Raising a 2-RDM bound without knowing the answer: 5 electrons in 6 orbitals of KAl⁻ at 2.69 Å

KAl⁻, with its nuclei 2.69 Å apart along z. We keep 5 electrons in 6 localized ROHF/def2-SVP orbitals of the doublet, and freeze the other 28. Filled in the mean field: 1 = σ(K–Al), 2 = σ′(K–Al). Half filled: 3 = px(Al). Empty: 4 = σ*′(K–Al), 5 = py(Al), 6 = σ*(K–Al).

H = Σ h_pq E_pq + ½ Σ (pq|rs)(E_pq E_rs − δ_qr E_ps), where E_pq = a_p†a_q + b_p†b_q, and a and b annihilate up and down electrons. Our bounds are for this finite model, defined by these rounded integrals, with h_pq = h_qp, (pq|rs) = (qp|rs) = (rs|pq) and all others zero. Repulsion integrals under 2 were replaced by their mean field. All energies are in millihartree.
h11 = −1192, h22 = −616, h33 = −914, h44 = −803, h55 = −942, h66 = −560, h12 = 36, h14 = 62, h16 = 96, h24 = 194, h26 = −37, h46 = −99
(11|11) = 340, (11|22) = 166, (11|33) = 291, (11|44) = 267, (11|55) = 317, (11|66) = 192, (22|22) = 144, (22|33) = 155, (22|44) = 162, (22|55) = 157, (22|66) = 145, (33|33) = 279, (33|44) = 227, (33|55) = 265, (33|66) = 179, (44|44) = 236, (44|55) = 242, (44|66) = 174, (55|55) = 323, (55|66) = 183, (66|66) = 158
(12|12) = 19, (13|13) = 60, (14|14) = 52, (15|15) = 69, (16|16) = 19, (23|23) = 6, (24|24) = 42, (25|25) = 6, (26|26) = 14, (34|34) = 12, (35|35) = 16, (36|36) = 11, (45|45) = 14, (46|46) = 20, (56|56) = 8
(11|12) = −21, (11|14) = −20, (11|16) = −47, (11|24) = −78, (11|26) = 12, (11|46) = 39, (22|14) = −6, (22|16) = −9, (22|24) = −9, (33|12) = −14, (33|14) = −17, (33|16) = −29, (33|24) = −59, (33|26) = 14, (33|46) = 29, (44|12) = −13, (44|14) = −12, (44|16) = −31, (44|24) = −52, (44|46) = 24, (55|12) = −23, (55|14) = −12, (55|16) = −37, (55|24) = −69, (55|26) = 13, (55|46) = 34, (66|14) = −16, (66|16) = −14, (66|24) = −18, (66|26) = 3, (66|46) = 7
(12|14) = −26, (12|24) = 16, (12|46) = −4, (13|34) = −6, (13|36) = 4, (14|16) = 13, (14|24) = −6, (14|26) = −3, (14|46) = −7, (15|25) = −9, (15|45) = −3, (15|56) = −5, (16|24) = 11, (16|46) = −8, (23|34) = −7, (23|36) = 3, (24|26) = −8, (24|46) = −22, (25|45) = −7, (26|46) = 6, (34|36) = 2, (45|56) = 3

We want a good lower bound on the energy E of the lowest doublet, and will compare with a trial state only at the end. The variational 2-RDM (two-electron reduced density matrix) lower bound, or bootstrap, is a semidefinite program. Its unknowns are the one- and two-body moments (expectation values), and it minimizes ⟨H⟩ under conditions that the true state meets. The moments that it finds, the minimizer, need not be those of any state. They can be taken real, and averaged over spin rotations and the changes of orbitals' signs that leave H unchanged. For an open shell, averaging over rotations makes the program smaller but the bound weaker. We start with the sum rules ⟨N⟩ = 5, ⟨E_pq N⟩ = 5⟨E_pq⟩ and ⟨S²⟩ = ¾, and with ⟨O†O⟩ ≥ 0 for every O that removes two electrons (the P condition), adds two (Q) or moves one (G). At each step we try further conditions, going on to larger ones, up to a limit, if none gains much. We shortlist them by their results, and from that list keep the cheapest that gains at least three quarters as much as the best.

For orbital 1, say, α1 = a1†a1, β1 = b1†b1, α1′ = 1 − α1, n1 = E11, m1 = 2 − n1, q1 = n1 − 1, S1 is its spin, and z1, s1 and d1 project on zero, single and double occupation. Numbers are computed in floating point unless they are called proved. Proved bounds are rounded outwards. Unproved energies and gains can be off by 1 in their last digit, as we round them so that they add up. Working uses the printed numbers, an expectation value given without working uses the unrounded moments, and a 0 may be a small number rounded.

Step 1. P, Q and G give −2634.636. We show a few of the moments, rounded, in units of 10⁻⁴.
moment | meaning | minimizer
m2 | holes in σ′(K–Al) | 2363
n4 | electrons in σ*′(K–Al) | 1977
n5 | electrons in py(Al) | 1309
m2n4 | holes in σ′(K–Al) times electrons in σ*′(K–Al) | 3476
m1n5 | holes in σ(K–Al) times electrons in py(Al) | 1920
m1m2 | holes in σ(K–Al) times holes in σ′(K–Al) | 1602
S2·S3 | spin correlation of σ′(K–Al) and px(Al) | −684
S3·S5 | spin correlation of px(Al) and py(Al) | 326
S2·S5 | spin correlation of σ′(K–Al) and py(Al) | −289
E42² | a pair from σ′(K–Al) to σ*′(K–Al) | −4247
E51² | a pair from σ(K–Al) to py(Al) | −3481
E41² | a pair from σ(K–Al) to σ*′(K–Al) | −2347

Erdahl's T1 condition is ⟨O†O + OO†⟩ ≥ 0 for any sum O of products of three annihilators. The three-body terms cancel. T2 is like T1, but for products of a creator followed by two annihilators. The negative eigenvalues of the whole T1 matrix, over spin orbitals, add up to −5750 in those units, with most weight on products of the orbitals 234 (18%), 145 (15%), 135 (9%) and 233 (6%). Those of T2 add up to −25052, led by 4†34 (6%), 4†24 (6%), 2†15 (5%) and 2†24 (5%).

To find the numbered tests, we scan thousands of simple inequalities at the minimizer, and pick a few that it breaks, favouring short ones with a large estimated gain.

(1) While σ(K–Al) holds one electron, the other orbitals have spin 0 or 1, to make ½ in all. Then S1·S = ½(S² + S1² − (S − S1)²) is ¾ or −¼. So S1·S ≤ ¾ s1.
⟨S1·S⟩ = ⟨¾ s1 + S1·S2 + S1·S3 + S1·S4 + S1·S5 + S1·S6⟩ = ¾(115) + (−132) + 245 + 90 + 114 + (−48) ≈ 355
⟨¾ s1 − S1·S⟩ = ¾(115) − 355 ≈ −269, which is impossible.

(2) The spin of px(Al) can couple to σ(K–Al) only while that holds one electron, and S1·S3 is −¾ in a singlet and ¼ in a triplet. So S1·S3 ≤ ¼ s1.
⟨¼ s1 − S1·S3⟩ = ¼(115) − 245 ≈ −216, which is impossible.

T2′ extends T2 by letting each of its two squares add its own single annihilators, on any of the same orbitals, to O. Braces limit O to some orbitals. Three sets in braces give the orbitals for each of O's three factors. Doublet or quartet limits O to that spin. We can ask that a few orbitals have a positive reduced density matrix, with only the electron numbers and spins that the other orbitals can complete. Its higher moments are new unknowns, shared with any other condition on those orbitals.
A condition's cost is its number of Lagrange multipliers: one for an equation or inequality, and r(r + 1)/2 for each spin block with r rows, which makes 2034 for P, Q and G. Its least eigenvalue is that of its matrix at the current minimizer, in the moments' units, with a row for each distinct product of operators. Its gain is the rise in the bound when we add it and solve again. A density matrix has a row for each allowed state. Higher moments are chosen to make the least eigenvalue as large as possible, even where kept conditions share them.
To search for good orbitals for a type of condition, we estimate the gains of many choices, solve with up to three of the most promising, and list the best. Other candidates may just take the orbitals of a numbered test. In all we solve with 14 conditions, and list 8.
condition | cost | least eigenvalue | gain
(1) alone | 1 | – | 1.325
(2) alone | 1 | – | 1.279
(1) for every choice of orbitals | 6 | – | 1.393
density matrix of {1,3} | 15 | −108 | 1.313
(2) for every choice of orbitals | 30 | – | 2.286
T1 on {1,3,5} | 37 | −205 | 0.750
T2′ on {1,3} | 81 | −285 | 1.154
quartet T2 on {1,4,6}†{1,3,4}{2,3,4} | 171 | −161 | 1.288
We keep (2) for every choice of orbitals, and the bound rises to −2632.350.

Step 2. From here on we mostly pick moments that have changed a lot, or that a test below depends on.
moment | meaning | last minimizer | minimizer
m1 | holes in σ(K–Al) | 1201 | 969
n4n5 | electrons in σ*′(K–Al) times electrons in py(Al) | 973 | 567
S1·S3 | spin correlation of σ(K–Al) and px(Al) | 245 | 32
S2·S5 | spin correlation of σ′(K–Al) and py(Al) | −289 | −93
E61 | an electron from σ(K–Al) to σ*(K–Al) | 356 | 494

The negative eigenvalues of T1 add up to −4115, led by 234 (16%), 145 (16%), 224 (7%) and 124 (6%). Those of T2 add up to −18012, led by 4†34 (8%), 4†24 (7%), 2†15 (5%) and 1†14 (4%).

(3) This tests the amplitude for moving an electron from σ′(K–Al) to σ*′(K–Al) with the T1 operators u = a1a4b5, v = a1b4a5 and w = a1b2a5, writing (u,v) for ⟨u†v + vu†⟩.
(u,u) = ⟨α1α4β5 + α1′α4′β5′⟩ = ⟨½ m1 − ¼ m1n4 − ¼ m1n5 + ¼ n4n5 + ⅓ S1·S4 − ⅓ S1·S5 − ⅓ S4·S5⟩ = ½(969) − ¼(1227) − ¼(1417) + ¼(567) + ⅓(32) − ⅓(32) − ⅓(68) ≈ −57, which is already impossible
(v,v) = ⟨α1β4α5 + α1′β4′α5′⟩ = ⟨½ m1 − ¼ m1n4 − ¼ m1n5 + ¼ n4n5 − ⅓ S1·S4 + ⅓ S1·S5 − ⅓ S4·S5⟩ = ½(969) − ¼(1227) − ¼(1417) + ¼(567) − ⅓(32) + ⅓(32) − ⅓(68) ≈ −57, which is already impossible
(w,w) = ⟨α1β2α5 + α1′β2′α5′⟩ = ⟨½ n5 + ¼ m1m2 − ¼ m1n5 − ¼ m2n5 − ⅓ S1·S2 + ⅓ S1·S5 − ⅓ S2·S5⟩ = ½(1135) + ¼(1088) − ¼(1417) − ¼(640) − ⅓(−81) + ⅓(32) − ⅓(−93) ≈ 394
(u,v) = ⟨−a4†b5†b4a5⟩ = ⟨⅔ S4·S5⟩ = ⅔(68) ≈ 45
(u,w) = ⟨−a4†b5†b2a5⟩ = ⟨−⅙ E42n5 − ⅓ E52E45⟩ = −⅙(18) − ⅓(350) ≈ −120
(v,w) = ⟨−b4†b2α1′ + b4†b2α5⟩ = ⟨−⅓ E42m1 + ⅓ E42n5 + ⅙ E41E12 + ⅙ E52E45⟩ = −⅓(−57) + ⅓(18) + ⅙(180) + ⅙(350) ≈ 113
For O = 2u − 2v + w, (O,O) = 4(−57) + 4(−57) + 394 − 8(45) + 4(−120) − 4(113) = −1354, which is impossible.

(4) An odd number of electrons in σ(K–Al), σ*′(K–Al) and py(Al) leaves a net spin. With Y = m1 − n4 − n5 + 1 and T = S1 + S4 − S5, Y + 2Tz is odd, so its square is at least 1, and averaging over rotations gives 3Y² + 4T² ≥ 3.
⟨Y²⟩ = ⟨1 + 3 m1 − n4 − n5 + 2 z1 + 2 d4 + 2 d5 − 2 m1n4 − 2 m1n5 + 2 n4n5⟩ = 10000 + 3(969) − 1880 − 1135 + 2(421) + 2(804) + 2(296) − 2(1227) − 2(1417) + 2(567) = 8780
⟨T²⟩ = ⟨¾ s1 + ¾ s4 + ¾ s5 + 2 S1·S4 − 2 S1·S5 − 2 S4·S5⟩ = ¾(127) + ¾(272) + ¾(543) + 2(32) − 2(32) − 2(68) = 570.5
⟨3Y² + 4T² − 3⟩ = 3(8780) + 4(570.5) − 30000 = −1378, which is impossible.

We solve with 16 conditions, and list 10.
condition | cost | least eigenvalue | gain
(3) alone | 1 | – | 0.367
(4) alone | 1 | – | 0.061
(3) with any coefficients | 6 | −152 | 0.373
(1) for every choice of orbitals | 6 | – | 0.013
(4) for every choice of orbitals | 60 | – | 0.061
T2′ on {1,4} | 81 | −30 | 0.096
density matrix of {1,2,4} | 104 | −17 | 1.889
T1 on {1,2,4,6} | 220 | −175 | 1.574
density matrices of all pairs | 225 | −24 | 0.274
quartet T2 on {1,3,4,6}†{1,3,4}{2,3,4} | 300 | −279 | 1.361
The last addition has cut the gain of (1) for every choice of orbitals from 1.393 to 0.013. We keep the density matrix of {1,2,4}, and the bound rises to −2630.461.

Step 3.
moment | meaning | last minimizer | minimizer
m1 | holes in σ(K–Al) | 969 | 834
q3 | excess electrons in px(Al) | −190 | −432
s3 | px(Al) singly occupied | 9773 | 9532
n4n5 | electrons in σ*′(K–Al) times electrons in py(Al) | 567 | 399
E42² | a pair from σ′(K–Al) to σ*′(K–Al) | −4321 | −4529

The negative eigenvalues of T1 add up to −3554, led by 145 (20%), 234 (15%), 233 (7%) and 124 (6%). Those of T2 add up to −13461, led by 4†34 (8%), 2†15 (6%), 4†24 (6%) and 1†13 (4%).

(5) An odd number of electrons in σ(K–Al), σ*′(K–Al), py(Al) and σ*(K–Al) leaves a net spin. With Y = m1 − n4 − n5 − n6 + 1 and T = S1 + S4 − S5 + S6, Y + 2Tz is odd, so 3Y² + 4T² ≥ 3.
⟨Y²⟩ = ⟨1 + 3 m1 − n4 − n5 − n6 + 2 z1 + 2 d4 + 2 d5 + 2 d6 − 2 m1n4 − 2 m1n5 − 2 m1n6 + 2 n4n5 + 2 n4n6 + 2 n5n6⟩ = 8788
⟨T²⟩ = ⟨¾ s1 + ¾ s4 + ¾ s5 + ¾ s6 + 2 S1·S4 − 2 S1·S5 + 2 S1·S6 − 2 S4·S5 + 2 S4·S6 − 2 S5·S6⟩ = 446
⟨3Y² + 4T² − 3⟩ = 3(8788) + 4(446) − 30000 = −1852, which is impossible.

(6) This tests the amplitude for moving an electron from σ(K–Al) to σ′(K–Al) with the T1 operators u = a1a4b5, v = b1a4a5 and w = a2a4b5.
(u,u) = ⟨α1α4β5 + α1′α4′β5′⟩ = ⟨½ m1 − ¼ m1n4 − ¼ m1n5 + ¼ n4n5 + ⅓ S1·S4 − ⅓ S1·S5 − ⅓ S4·S5⟩ = −69, which is already impossible
(v,v) = ⟨β1α4α5 + β1′α4′α5′⟩ = ⟨½ m1 − ¼ m1n4 − ¼ m1n5 + ¼ n4n5 − ⅓ S1·S4 − ⅓ S1·S5 + ⅓ S4·S5⟩ = −34, which is already impossible
(w,w) = ⟨α2α4β5 + α2′α4′β5′⟩ = ⟨½ m2 − ¼ m2n4 − ¼ m2n5 + ¼ n4n5 + ⅓ S2·S4 − ⅓ S2·S5 − ⅓ S4·S5⟩ = 162
(u,v) = ⟨−a1†b5†b1a5⟩ = ⟨⅔ S1·S5⟩ = 13
(u,w) = ⟨−a2†a1 + a2†a1α4 + a2†a1β5⟩ = ⟨−½ E21 + ⅙ E21n4 + ⅓ E21n5 − ⅙ E41E24 + ⅙ E51E25⟩ = 93
(v,w) = ⟨−a2†b5†b1a5⟩ = ⟨−⅙ E21n5 − ⅓ E51E25⟩ = −46
For O = 3u − v − w, (O,O) = 9(−69) + (−34) + 162 − 6(13) − 6(93) + 2(−46) = −1221, which is impossible.

We solve with 22 conditions, and list 10.
condition | cost | least eigenvalue | gain
(5) alone | 1 | – | 0.061
(6) with any coefficients | 6 | −112 | 0.223
T1 on {4}{5}{1,2} | 13 | −141 | 0.255
density matrix of {1,2,3} | 104 | −17 | 0.792
quartet T2 on {1,4,6}†{1,4,6}{2,4,6} | 171 | −82 | 0.791
T1 on {1,2,4,6} | 220 | −101 | 0.881
T2′ on {1,2,3} | 606 | −183 | 0.440
T1 on {1,2,4,5,6} | 875 | −184 | 2.268
T2′ on {1,2,4,6}†{3}{1,2,4,6} | 1039 | −407 | 1.904
density matrices of {1,2,3,4} and {1,2,4,6} | 1692 | −8.6 | 4.620
We keep the density matrices of {1,2,3,4} and {1,2,4,6}, and the bound rises to −2625.841.

Step 4.
moment | meaning | last minimizer | minimizer
m1 | holes in σ(K–Al) | 834 | 690
n5 | electrons in py(Al) | 1014 | 672
m1m2 | holes in σ(K–Al) times holes in σ′(K–Al) | 809 | 248
n4n5 | electrons in σ*′(K–Al) times electrons in py(Al) | 399 | 110
E42E62 | electrons from σ′(K–Al) to σ*′(K–Al) and from σ′(K–Al) to σ*(K–Al) | 713 | 934

The negative eigenvalues of T1 add up to −500, led by 145 (60%), 125 (10%), 155 (8%) and 226 (4%). Those of T2 add up to −1637, led by 5†26 (12%), 2†15 (12%), 6†45 (6%) and 6†55 (5%).

(7) This tests the amplitude for moving an electron from σ′(K–Al) to σ*′(K–Al) with the T1 operators u = a1a4b5, v = a1a2b5, w = a1b2a5 and x = b1a4a5.
(u,u) = ⟨α1α4β5 + α1′α4′β5′⟩ = ⟨½ m1 − ¼ m1n4 − ¼ m1n5 + ¼ n4n5 + ⅓ S1·S4 − ⅓ S1·S5 − ⅓ S4·S5⟩ = −12, which is already impossible
(v,v) = ⟨α1α2β5 + α1′α2′β5′⟩ = ⟨½ n5 + ¼ m1m2 − ¼ m1n5 − ¼ m2n5 + ⅓ S1·S2 − ⅓ S1·S5 − ⅓ S2·S5⟩ = 98
(w,w) = ⟨α1β2α5 + α1′β2′α5′⟩ = ⟨½ n5 + ¼ m1m2 − ¼ m1n5 − ¼ m2n5 − ⅓ S1·S2 + ⅓ S1·S5 − ⅓ S2·S5⟩ = 137
(x,x) = ⟨β1α4α5 + β1′α4′α5′⟩ = ⟨½ m1 − ¼ m1n4 − ¼ m1n5 + ¼ n4n5 − ⅓ S1·S4 − ⅓ S1·S5 + ⅓ S4·S5⟩ = −10, which is already impossible
(u,v) = ⟨−a4†a2α1′ + a4†a2β5⟩ = ⟨−⅙ E42m1 + ⅓ E42n5 − ⅙ E41E12 + ⅙ E52E45⟩ = 30
(u,w) = ⟨−a4†b5†b2a5⟩ = ⟨−⅙ E42n5 − ⅓ E52E45⟩ = −68
(u,x) = ⟨−a1†b5†b1a5⟩ = ⟨⅔ S1·S5⟩ = 18
(v,w) = ⟨−a2†b5†b2a5⟩ = ⟨⅔ S2·S5⟩ = −29
(v,x) = 0
(w,x) = ⟨−a4†b1†b2a1⟩ = ⟨⅙ E42m1 − ⅓ E41E12⟩ = −6
For O = 4u − v + w − x, (O,O) = 16(−12) + 98 + 137 + (−10) − 8(30) + 8(−68) − 8(18) − 2(−29) + 2(0) − 2(−6) = −825, which is impossible.

Three-positivity is ⟨O†O⟩ ≥ 0 for every O with terms of degree one and three, with the three-body moments as new unknowns.
We solve with 10 conditions, and list 6.
condition | cost | least eigenvalue | gain
T1 on {1}{5}{2,4} | 13 | −57 | 0.312
quartet T2 on {1,5,6}†{1,4,5,6}{2,4,5,6} | 465 | −31 | 0.143
T2′ on {1,2,5} | 606 | −20 | 0.070
all of T1 | 2695 | −78 | 0.656
quartet T2 | 4095 | −37 | 0.386
three-positivity on {1,2,4,5} | 5732 | −31 | 0.566
We keep all of T1, and the bound rises to −2625.185.

We stop here, as the conditions' gains have become small next to their total so far.

How much is still missing? The bound has risen by 9.451, while the sum of T2's negative eigenvalues, in units of 10⁻⁴, has gone from −25052 to −171. But that sum can't see what T2 itself misses, so a small one doesn't mean a small gap. To know, we need an upper bound.
A configuration lists the number of electrons in each orbital. The upper bound comes from a trial state, here the lowest doublet eigenvector, at −2624.544. Its main configurations, with their weights rounded down, are 221000 86.6%, 201200 5.0%, 211100 3.9%, 021020 1.7%, 021200 0.51%, 201101 0.46%. So the gap was 10.092 and is now 0.641, with 94% of it closed.

These four additions cost 4521. Leaving out each addition in turn would lose 0.091, 0.000, 2.290 and 0.656. So the density matrix of {1,2,4} could now be dropped. For comparison, P, Q and G would leave 3.915 with all of T1 at a cost of 2695, or 0.306 with all of T2′ at a cost of 30201.

For the member of the multiplet with Sz = S, which S₊ annihilates, instead of the average over rotations, P, Q and G alone would cost 5772 and leave an energy gap of 4.283.

For the conditions that we kept, the Lagrange multipliers write H as a constant plus terms with nonnegative expectation values (a sum-of-squares certificate, too long to print). Rounding them and the trial state, checking in exact arithmetic and rounding the result outwards proves −2625.186 ≤ E ≤ −2624.543.
Evaluating the certificate in the trial state shows where the remaining gap is, rounded so as to add up: 0.049 in P, 0.191 in Q, 0.129 in G, 0.001 in the density matrix of {1,2,4}, 0.141 in the density matrices of {1,2,3,4} and {1,2,4,6} and 0.130 in all of T1. The other condition has under 0.001.